The equation of state of the Hubbard model on the zigzag ladder

Spin-½ electrons move on an infinite one-dimensional lattice. The bonds are of two types:
  α (first neighbours): j–(j+1), with t = 1
  β (second neighbours): j–(j+2), with t = −0.5
Each site has four bonds.

  H = −Σ_bonds t T_ij + Σ_sites U d_i,

with T_ij = Σ_σ (c†_iσ c_jσ + h.c.), n_i = n_i↑ + n_i↓ and d_i = n_i↑ n_i↓. Here U = 2. Let e(n) be the ground-state energy per site at n electrons per site. What do bounds on it prove about the chemical potential, the charge gap at n = 1 and phase separation?

Bounds are rounded outwards (lower ones down, upper ones up), the lines' intercepts down and trial values Φ up; a tiny safety margin can shift even round values. Percentages come from the printed numbers.

Lower bounds come from Anderson's argument. In a symmetry-averaged state equivalent terms have equal means, so one cell of H − μ Σ n_i has the same mean as any cluster operator h with the same total coefficient for each type of term. That mean is at least the lowest level of h over all particle numbers. The coefficients are optimized on the sites 0 1 2 3, and then on 0 1 2 3 4 5 6 7, there with T_ij and S_i·S_j allowed on further pairs (S_i the spin at i), in 8 s a point. Upper bounds are from matrix-product states of bond dimension up to 56. The gap between the two is given relative to the energy that the upper bound gains over uncorrelated sites, filled at random so as to minimize just the on-site terms.

At n = 1, with sites numbered from 1 as listed, the coefficients on four sites, at μ = 0.05, round to
  h = −0.5(T_12 + T_34)/2 − 0.5 T_23 + 0.5(T_13 + T_24)/2 + 0.27(d_1 + d_4)/2 + 1.73(d_2 + d_3)/2 − 0.1(n_1 + n_4)/2 + 0.05(n_2 + n_3)/2.
With 0, 1, 2, … electrons the lowest levels are about 0.00, −0.48, −0.81, −1.034, −1.037, −1.020, −0.94, 0.34, 1.90. The proved minimum gives e ≥ −1.0370 + 0.05 = −0.987. A separate certificate, not shown, has less rounded coefficients, and its own minimum over all particle numbers gives −0.986.

The table's other lower bounds, including all those on 8 sites, come from separate certificates that are not shown. Unless stated otherwise, what follows uses the better lower bound in each row. Each certificate holds at every density, as a line of slope μ below e(n).
n | lower bound, 4 sites | lower bound, 8 sites | upper bound | uncorrelated sites | gap | the better bound's line
1/3 | −0.501 | −0.479 | −0.463 | 0 | 3.5% | −0.054 − 1.277n
1/2 | −0.720 | −0.673 | −0.647 | 0 | 4.0% | −0.184 − 0.978n
2/3 | −0.903 | −0.809 | −0.777 | 0 | 4.1% | −0.445 − 0.546n
1 | −0.986 | −0.880 | −0.847 | 0 | 3.9% | −0.932 + 0.052n
4/3 | −0.713 | −0.574 | −0.526 | 0.667 | 4.0% | −3.233 + 1.994n
3/2 | −0.396 | −0.175 | −0.115 | 1.000 | 5.4% | −5.091 + 3.277n
5/3 | 0.367 | 0.432 | 0.465 | 1.333 | 3.8% | −6.158 + 3.954n
Exactly, e(0) = 0 and e(2) = 2.

Since e is convex, its slopes on either side of n lie between those of any chords to a lower and a higher density. The best chords give:
  n = 1/3: μ ≥ (−0.479 − 0)/(1/3) ≥ −1.44 and μ ≤ (−0.647 + 0.479)/(1/6) ≤ −1.00
  n = 1/2: μ ≥ (−0.673 + 0.463)/(1/6) ≥ −1.26 and μ ≤ (−0.777 + 0.673)/(1/6) ≤ −0.62
  n = 2/3: μ ≥ (−0.809 + 0.647)/(1/6) ≥ −0.98 and μ ≤ (−0.847 + 0.809)/(1/3) ≤ −0.11
  n = 1: μ ≥ (−0.880 + 0.777)/(1/3) ≥ −0.31 and μ ≤ (−0.526 + 0.880)/(1/3) ≤ 1.07
  n = 4/3: μ ≥ (−0.574 + 0.847)/(1/3) ≥ 0.81 and μ ≤ (−0.115 + 0.574)/(1/6) ≤ 2.76
  n = 3/2: μ ≥ (−0.175 + 0.526)/(1/6) ≥ 2.10 and μ ≤ (0.465 + 0.175)/(1/6) ≤ 3.84
  n = 5/3: μ ≥ (0.432 + 0.115)/(1/6) ≥ 3.28 and μ ≤ (2 − 0.432)/(1/3) ≤ 4.71
The charge gap at n = 1, the jump of the slope, is at most 1.07 + 0.31 = 1.38. Chords cannot show that it is positive.

If two densities coexist, e is linear between them. That rules out these pairs, and any that enclose them:
  0 and 1/2: mixed with weights 1/3 and 2/3, they have energy at least −0.449, but e(1/3) ≤ −0.463;
  1/3 and 2/3: mixed with weights 1/2 and 1/2, they have energy at least −0.644, but e(1/2) ≤ −0.647;
  1/2 and 1: mixed with weights 2/3 and 1/3, they have energy at least −0.742, but e(2/3) ≤ −0.777;
  2/3 and 4/3: mixed with weights 1/2 and 1/2, they have energy at least −0.692, but e(1) ≤ −0.847;
  1 and 3/2: mixed with weights 1/3 and 2/3, they have energy at least −0.410, but e(4/3) ≤ −0.526;
  4/3 and 5/3: mixed with weights 1/2 and 1/2, they have energy at least −0.071, but e(3/2) ≤ −0.115;
  3/2 and 2: mixed with weights 2/3 and 1/3, they have energy at least 0.550, but e(5/3) ≤ 0.465.

At a given μ the density minimizes e − μn. A line a + sn and a trial value Φ of e − μn then require a + (s − μ)n ≤ Φ.
  At μ = 0 the state with n = 1 reaches −0.847, so n ≥ (−0.847 + 0.445)/(−0.546) ≥ 0.73 and n ≤ (−0.847 + 3.233)/1.994 ≤ 1.20.
  At μ = 1 the state with n = 4/3 reaches −1.859, so n ≥ (−1.859 + 0.932)/(0.052 − 1) ≥ 0.97 and n ≤ (−1.859 + 3.233)/(1.994 − 1) ≤ 1.39.
  At μ = 2 the state with n = 4/3 reaches −3.192, so n ≥ (−3.192 + 0.932)/(0.052 − 2) ≥ 1.16 and n ≤ (−3.192 + 5.091)/(3.277 − 2) ≤ 1.49.
  At μ = 3 the state with n = 3/2 reaches −4.615, so n ≥ (−4.615 + 3.233)/(1.994 − 3) ≥ 1.37 and n ≤ (−4.615 + 6.158)/(3.954 − 3) ≤ 1.62.